Two atoms in a one-dimensional trap with a point barrier

Atoms A and B of masses 3 and 1 move on a continuous line, each in a harmonic trap with ħ = ω = 1, at whose centre sits a fixed point barrier C. Pairs repel by gδ(x − x′), with g(AB) = 10, g(AC) = 0.5 and g(BC) = 5. E is the lowest level of odd parity.

Bounds are rounded outwards (lower ones down, upper ones up). Gaps come from the printed numbers.

In mass-scaled coordinates this is a plane oscillator, where a pair of reduced mass μ makes a δ line of strength γ = g√μ: 10√(3/4) = 8.6603 for AB, 0.5√3 = 0.86603 for AC and 5√1 = 5.0000 for BC. Each ordering fills a wedge of angle φ, with cos²φ = (3/4) × 3/3² = 1/4 (60.00°) for BAC, cos²φ = (3/4) × 1/1² = 3/4 (30.00°) for ABC and φ = 90° for ACB. Free levels are 2, 2, 4, 4, 4, 4, 6, 6, …, and hard cores on all three pairs give 1 + 180°/90.00° in ACB, so 2 ≤ E ≤ 3.

In the free states with (1, 0) and (0, 1) quanta along and across AB, √π V = 8.6603 × [[1, 0], [0, 0]] + 0.86603 × [[1/4, 0.4330], [0.4330, 3/4]] + 5.0000 × [[3/4, −0.4330], [−0.4330, 1/4]] ≈ [[12.627, −1.790], [−1.790, 1.900]], with eigenvalues 1.609 and 12.918, so first order estimates 2 + 1.609/√π = 2.908.

Weinstein weakens each line by letting it act on only n Hermite modes. With G their free resolvent, each negative eigenvalue of 1/γ + G(ε) is a level lifted above ε. Take ε = 2.46 and the mode x exp(−x²/2), which leaves 0.96 for the motion across. On one line G = Γ(−0.23)/2Γ(0.27) = −0.7802. Between lines whose directions differ by θ, √π G = Σⱼ C(2j, j) 4⁻ʲ cos²ʲ⁻¹θ (cos²θ − 2j sin²θ)/(2j + 2 − ε):
AB and AC, θ = 60.00°: √(1/4) × [−1/0.46 − (5/8)/1.54 − (33/128)/3.54 − (85/1024)/5.54 − 0.0246/7.54 + …], so the whole series gives G = −0.7537
AB and BC, θ = 30.00°: √(3/4) × [−1/0.46 + (1/8)/1.54 − (9/128)/3.54 − (135/1024)/5.54 − 0.144/7.54 + …], so G = −1.0788
AC and BC, θ = 180° − 90.00°: G = 0 at a right angle.
On AB, AC and BC, 1/γ + G = [[0.1155 − 0.7802, −0.7537, −1.0788], [−0.7537, 1.1547 − 0.7802, 0], [−1.0788, 0, 0.2000 − 0.7802]], with eigenvalues −1.84, −0.021 and 0.993. Of two free levels under 2.46, none can stay, so E ≥ 2.46. At 2.51, [[−0.537, −0.698, −0.974], [−0.698, 0.502, 0], [−0.974, 0, −0.452]] lifts one of two, too few.

Rayleigh–Ritz with polynomials in each wedge's polar coordinates gives upper bounds. Gaps are relative to the shift from 2, about 0.472.
n | trial functions | lower | upper | gap | time
1 | 6 | 2.469 | 2.542 | 15% | 0.11 s
2 | 18 | 2.4715 | 2.4746 | 0.66% | 0.12 s
4 | 60 | 2.47210 | 2.47229 | 0.040% | 0.16 s
8 | 126 | 2.472226 | 2.472268 | 0.0089% | 0.27 s
16 | 270 | 2.4722558 | 2.4722650 | 0.0019% | 0.59 s
32 | 432 | 2.4722628 | 2.4722649 | 0.00044% | 1.8 s
So 2.4722628 ≤ E ≤ 2.4722649. Eight modes give 2.355 without AB (whose trial ⟨V⟩ is 0.007), 2.136 without AC (whose trial ⟨V⟩ is 0.220) and 2.224 without BC (whose trial ⟨V⟩ is 0.044).

The same methods enclose the other low levels of this symmetry.
level | free | bounds (lower at n = 8) | all cores hard
second | 2 | [3.416253, 3.416304] | 1 + 180°/60.00° ≈ 4.000 in BAC
third | 4 | [4.42256, 4.42268] | 3 + 180°/90.00° ≈ 5.000 in ACB
fourth | 4 | [4.580761, 4.580763] | 1 + 360°/90.00° ≈ 5.000 in ACB
fifth | 4 | [5.37324, 5.37346] | 3 + 180°/60.00° ≈ 6.000 in BAC
sixth | 4 | [5.761744, 5.761748] | 1 + 360°/60.00° ≈ 7.000 in BAC

Scaling all couplings:
g(AB), g(AC), g(BC) | lower at n = 16 | upper
1, 0.05, 0.5 | 2.0809868 | 2.0809870
5, 0.25, 2.5 | 2.3015017 | 2.3015048
20, 1, 10 | 2.660900 | 2.660916
100, 5, 50 | 2.9230470 | 2.9230523